A particle in a convex pentagon

The vertices are A(0, 0), B(1, 0), C(6, 2), D(2, 4) and E(0, 1). Bound the lowest eigenvalue λ of the continuum −∇² with hard walls.

Bounds are rounded outwards (lower ones down, upper ones up), and mean energies are rounded up. Gaps and errors come from the printed bounds.

Each side has a linear function d that vanishes on it, and a point's distance from it is d/|∇d|.

side | function | length | value at (2, 2) | length/distance
AB | d₁ = y | 1 | 2 | 1/2
BC | d₂ = 5y + 2 − 2x | √29 | 8 | 29/8
CD | d₃ = 10 − x − 2y | 2√5 | 4 | 5/2
DE | d₄ = 3x + 2 − 2y | √13 | 4 | 13/4
EA | d₅ = x | 1 | 2 | 1/2

The area is S = 12, the perimeter P = 15.463, and the last column adds up to Q = 10.375. As 8d₂ + 11d₃ + 9d₄ = 144, the inradius is R ≤ 144/(8√29 + 11√5 + 9√13) ≤ 1.439. With j = 2.4048255… the first zero of J₀, the classical inequalities for convex regions give:

name | inequality | bound
Hersch | λ ≥ (π/2R)² | 1.191
Makai | λ ≥ (πP/4S)² | 1.024
Faber–Krahn | λ ≥ πj²/S | 1.514
Pólya–Szegő | λ ≤ j²Q/2S | 2.501
Pólya | λ ≤ (πP/2S)² | 4.097

Next, |∇ψ|² = (1/13)(2∂xψ − 3∂yψ)² + (1/13)(3∂xψ + 2∂yψ)². The longest chords in these directions are (18/19)×(2, −3) (between D and (74/19, 22/19)) and (10/7)×(3, 2) (between A and (30/7, 20/7)). On a chord t×v, the squared derivative along v costs at least π²/t², so λ ≥ π²(361/4212 + 49/1300) ≥ 1.217.

Barta's bound is the infimum of −∇²φ/φ for a positive φ. With φ = d₂ d₃^0.9 d₄^0.7 d₅^0.3 that ratio is

0.45/d₃² + 2.73/d₄² + 0.21/d₅² + 14.4/(d₂d₃) + 22.4/(d₂d₄) + 1.2/(d₂d₅) − 1.26/(d₃d₄) + 0.54/(d₃d₅) − 1.26/(d₄d₅).

Exact Bernstein coefficients on 19 triangles show it to be at least 1.25. At (2.3, 2.3), where d = (2.3, 8.9, 3.1, 4.3, 2.3), it is 1.254. This bound is below Faber–Krahn's.

Crouzeix–Raviart elements prove λ₂ ≥ 3.79, so Temple's bound is mean − variance/(3.79 − mean). The trial states are d₁d₂d₃d₄d₅ times a polynomial. The mean energy and variance below belong to the polynomial that is best for Temple, and Rayleigh's upper bound has its own.

degree | terms | mean | variance | Temple | Rayleigh | gap/Rayleigh | time
0 | 1 | 2.569 | 5.12 | no bound | 2.569 | – | 8 ms
1 | 3 | 2.048 | 0.4094 | 1.812 | 2.026 | 11% | 9 ms
2 | 6 | 2.068 | 0.434 | 1.815 | 2.012 | 9.8% | 10 ms
4 | 15 | 2.175 | 0.3134 | 1.980 | 2.006 | 1.3% | 20 ms
6 | 28 | 2.16036 | 0.2726 | 1.9930 | 2.0025 | 0.47% | 30 ms
8 | 45 | 2.1509 | 0.2538 | 1.9960 | 2.00176 | 0.29% | 60 ms

Lehmann–Goerisch with 691 quintic finite-element functions gives 2.001204 ≤ λ ≤ 2.001206. Measured from the latter, Temple's error at degree 8 is about 9.4 times Rayleigh's. At B, with 158.2°, ψ grows as r^1.14, but these polynomials as r².